Choosing moments to bound the energy of a 12-site piece of the triangular lattice in the Hubbard model

The sites, with one orbital each, lie on a triangular grid:

       1           2   3
 4   5   6       7   8
   9  10  11  12

The 18 nearest-neighbour bonds are 2–3, 4–5–6, 7–8, 9–10–11–12, 1–5, 1–6, 2–7, 2–8, 3–8, 4–9, 5–9, 5–10, 6–10, 6–11 and 7–12. The Hamiltonian is H = −t Σ hᵢⱼ + U Σ nᵢ↑nᵢ↓, where hᵢⱼ = Σσ (c†ᵢσ cⱼσ + h.c.) hops along a bond. Here t = 1 and U = 4, so energies are in units of t.

E₀ is the lowest energy of this finite lattice model with 10 electrons. Which of 11 families of constraints raise a lower bound on it most?

Bounds are rounded outwards (lower ones down, upper ones up). Unless stated otherwise, gaps and percentages come from the printed numbers.

The one-electron levels are −3.469, −2.652, −1.511, −0.908, −0.428, 0.334, 0.840, 1, 1.329, 1.607, 1.797 and 2.061, so 10 free electrons close a shell below a gap of 0.762, at a total of −17.94. With the interaction, the best determinant found, which breaks spin symmetry with |n↑ − n↓| up to 0.74, gives E₀ ≤ −10.307, and a Lanczos vector of spin 0 over 627,264 determinants gives E₀ ≤ −11.912. Their difference, 1.605, serves as the correlation energy.

A ground state makes the matrix ⟨A†B⟩ positive semidefinite for A, B in any list of operators, and has ⟨A†(Σnᵢ − 10)⟩ = 0, so the least ⟨H⟩ under these conditions is a lower bound. The first list has 1, cᵢσ, nᵢ, nᵢ↑nᵢ↓, cᵢ↑cᵢ↓, the spins Sᵢ and their adjoints. Averaging over spin rotations and the symmetry (2↔8) leaves 413 unknown moments, and the bound is −17.917. No state has the optimal moments found. They make site 12 empty, single and double with probabilities p₀ = 0.000, p₁ = 1.000 and p₂ = 0.000, for which Cauchy–Schwarz limits √(⟨h₇,₁₂⟩² + ⟨h₁₁,₁₂⟩²) to √(8p₁)(√p₀ + √p₂) = 0.00, yet they have √(1.502² + 0.989²) = 1.80.

At site 2 the equations of motion are
  [c₂↑, H] = −c₃↑ − c₇↑ − c₈↑ + 4n₂↓c₂↑,
  [n₂↓c₂↑, H] = 4n₂↓c₂↑ − (n₂↓c₃↑ − S⁻₂c₃↓ + c†₃↓c₂↑c₂↓) − (n₂↓c₇↑ − S⁻₂c₇↓ + c†₇↓c₂↑c₂↓) − (n₂↓c₈↑ − S⁻₂c₈↓ + c†₈↓c₂↑c₂↓).
They suggest some of these 11 candidates, each taken together with adjoints, spin-rotated images and i ↔ j:
- Hubbard operators: nᵢ↓cᵢ↑ on the 12 sites
- bond hops: c†ᵢσ cⱼσ′ on the 18 bonds
- bond pairs: cᵢσ cⱼσ′ on the 18 bonds
- spin-dressed electrons: Sᶻᵢcⱼ↑ + S⁻ᵢcⱼ↓ on the 18 bonds
- charge-dressed electrons: nᵢcⱼ↑ on the 18 bonds
- pair-dressed holes: c†ⱼ↓cᵢ↑cᵢ↓ on the 18 bonds
- exchange operators: Sᵢ·Sⱼ on the 18 bonds
- assisted hops: Σσ (nᵢ,−σ − ½)c†ᵢσ cⱼσ on the 18 bonds
- distant spin dressings: Sᶻᵢcₖ↑ + S⁻ᵢcₖ↓ on the 15 pairs i, k two bonds apart
- two-site density matrices: ρ ⪰ 0 on the 18 bonds
- three-site density matrices: ρ ⪰ 0 on the 27 connected triples

Each round tries every candidate left. The table gives the share of the remaining gap that it closes, and the best is kept. A row ends when its family is kept, and too large means over 3500 moments. Nothing tried in round 4 reaches 2%, so we stop there. Figures for sets whose bounds aren't printed use unrounded values.

candidate | round 1 | round 2 | round 3 | round 4
Hubbard operators | 81%
bond hops | 73% | 10% | 8% | too large
bond pairs | 33% | 0.3% | 0% | 0%
spin-dressed electrons | 0% | 56%
charge-dressed electrons | 37% | 16% | 17% | too large
pair-dressed holes | 41% | 4% | 12% | too large
exchange operators | 0% | 0% | 0.2% | 0.2%
assisted hops | 43% | 3% | 1% | too large
distant spin dressings | 0% | 33% | 44%
two-site density matrices | 32% | 4% | 1% | 1%
three-site density matrices | 63% | 28% | 22% | too large

round | added | moments | largest block | seconds for the kept set | E₀ ≥ | gap/correlation energy
1 | Hubbard operators | 580 | 22 | 0.2 | −13.049 | 71%
2 | spin-dressed electrons | 1541 | 53 | 1.8 | −12.417 | 31%
3 | distant spin dressings | 2999 | 81 | 8.1 | −12.197 | 18%

The spin-dressed electrons work together with the Hubbard operators: they raise the bound by under 0.001 in round 1, but by 0.632 in round 2. Once the Hubbard operators are in, the gain from bond hops falls from 4.386 to 0.117. Leaving one family out of the final set multiplies its gap by 21 (Hubbard operators), 2.7 (spin-dressed electrons) and 1.77 (distant spin dressings).

Here are some uncertified moments of the optima found, beside the symmetry-averaged trial state's. Spin correlations are left out where the energy needn't fix them yet.

moment | round 1 | round 2 | round 3 | trial state
⟨n₁⟩ | 0.913 | 0.914 | 0.921 | 0.933
⟨n₂⟩ | 0.766 | 0.677 | 0.675 | 0.669
⟨n₃⟩ | 0.833 | 0.850 | 0.829 | 0.807
⟨n₄⟩ | 0.860 | 0.870 | 0.858 | 0.848
⟨n₅⟩ | 0.762 | 0.769 | 0.778 | 0.779
⟨n₁↑n₁↓⟩ | 0.053 | 0.074 | 0.083 | 0.100
⟨n₂↑n₂↓⟩ | 0.055 | 0.048 | 0.049 | 0.051
⟨n₃↑n₃↓⟩ | 0.042 | 0.053 | 0.054 | 0.055
⟨n₄↑n₄↓⟩ | 0.048 | 0.058 | 0.060 | 0.065
⟨n₅↑n₅↓⟩ | 0.071 | 0.079 | 0.081 | 0.089
⟨h₁₅⟩ | 0.902 | 0.939 | 0.945 | 0.989
⟨h₁₆⟩ | 0.989 | 1.054 | 1.059 | 1.097
⟨h₂₃⟩ | 0.968 | 0.933 | 0.942 | 0.974
⟨h₂₇⟩ | 0.788 | 0.744 | 0.728 | 0.704
⟨h₂₈⟩ | 1.064 | 1.230 | 1.226 | 1.232
⟨S₁·S₅⟩ | – | −0.180 | −0.175 | −0.188
⟨S₁·S₆⟩ | – | −0.257 | −0.248 | −0.252
⟨S₂·S₃⟩ | – | −0.170 | −0.164 | −0.157
⟨S₂·S₇⟩ | – | −0.123 | −0.103 | −0.082

The mean occupations per one-electron orbital, each rounded on its own, are:

level | round 1 | round 2 | round 3 | trial state
−3.469 | 1.964 | 1.916 | 1.914 | 1.913
−2.652 | 1.947 | 1.889 | 1.892 | 1.893
−1.511 | 1.823 | 1.812 | 1.819 | 1.804
−0.908 | 1.637 | 1.736 | 1.752 | 1.773
−0.428 | 1.290 | 1.534 | 1.567 | 1.649
0.334 | 0.578 | 0.529 | 0.416 | 0.330
0.840 | 0.296 | 0.212 | 0.188 | 0.185
1.000 | 0.234 | 0.062 | 0.063 | 0.053
1.329 | 0.167 | 0.117 | 0.135 | 0.139
1.607 | 0.061 | 0.054 | 0.069 | 0.060
1.797 | 0.002 | 0.072 | 0.094 | 0.103
2.061 | 0.003 | 0.066 | 0.091 | 0.097

With the multipliers checked in interval arithmetic, the families kept give −12.197 ≤ E₀ ≤ −11.912. For other values of U, here is the bracket with the first list and Hubbard operators, and the share of it that one more family closes. Families that would need 1800 moments or more in the original model are left out.

U | −8 | −2 | 1 | 2 | 8 | 16
E₀ ≤ | −45.441 | −22.933 | −15.961 | −14.317 | −9.398 | −7.576
E₀ ≥ | −46.859 | −23.376 | −16.111 | −14.798 | −11.162 | −9.536
bond hops | 2% | 2% | 3% | 7% | 12% | 9%
bond pairs | 0% | 0% | 0% | 0% | 2% | 2%
spin-dressed electrons | 12% | 23% | 55% | 57% | 55% | 55%
charge-dressed electrons | 33% | 25% | 21% | 18% | 15% | 19%
pair-dressed holes | 14% | 12% | 9% | 6% | 5% | 5%
exchange operators | 0% | 0% | 0% | 0% | 0% | 0%
distant spin dressings | 4% | 23% | 40% | 36% | 36% | 38%
two-site density matrices | 3% | 0.2% | 0.1% | 1% | 11% | 22%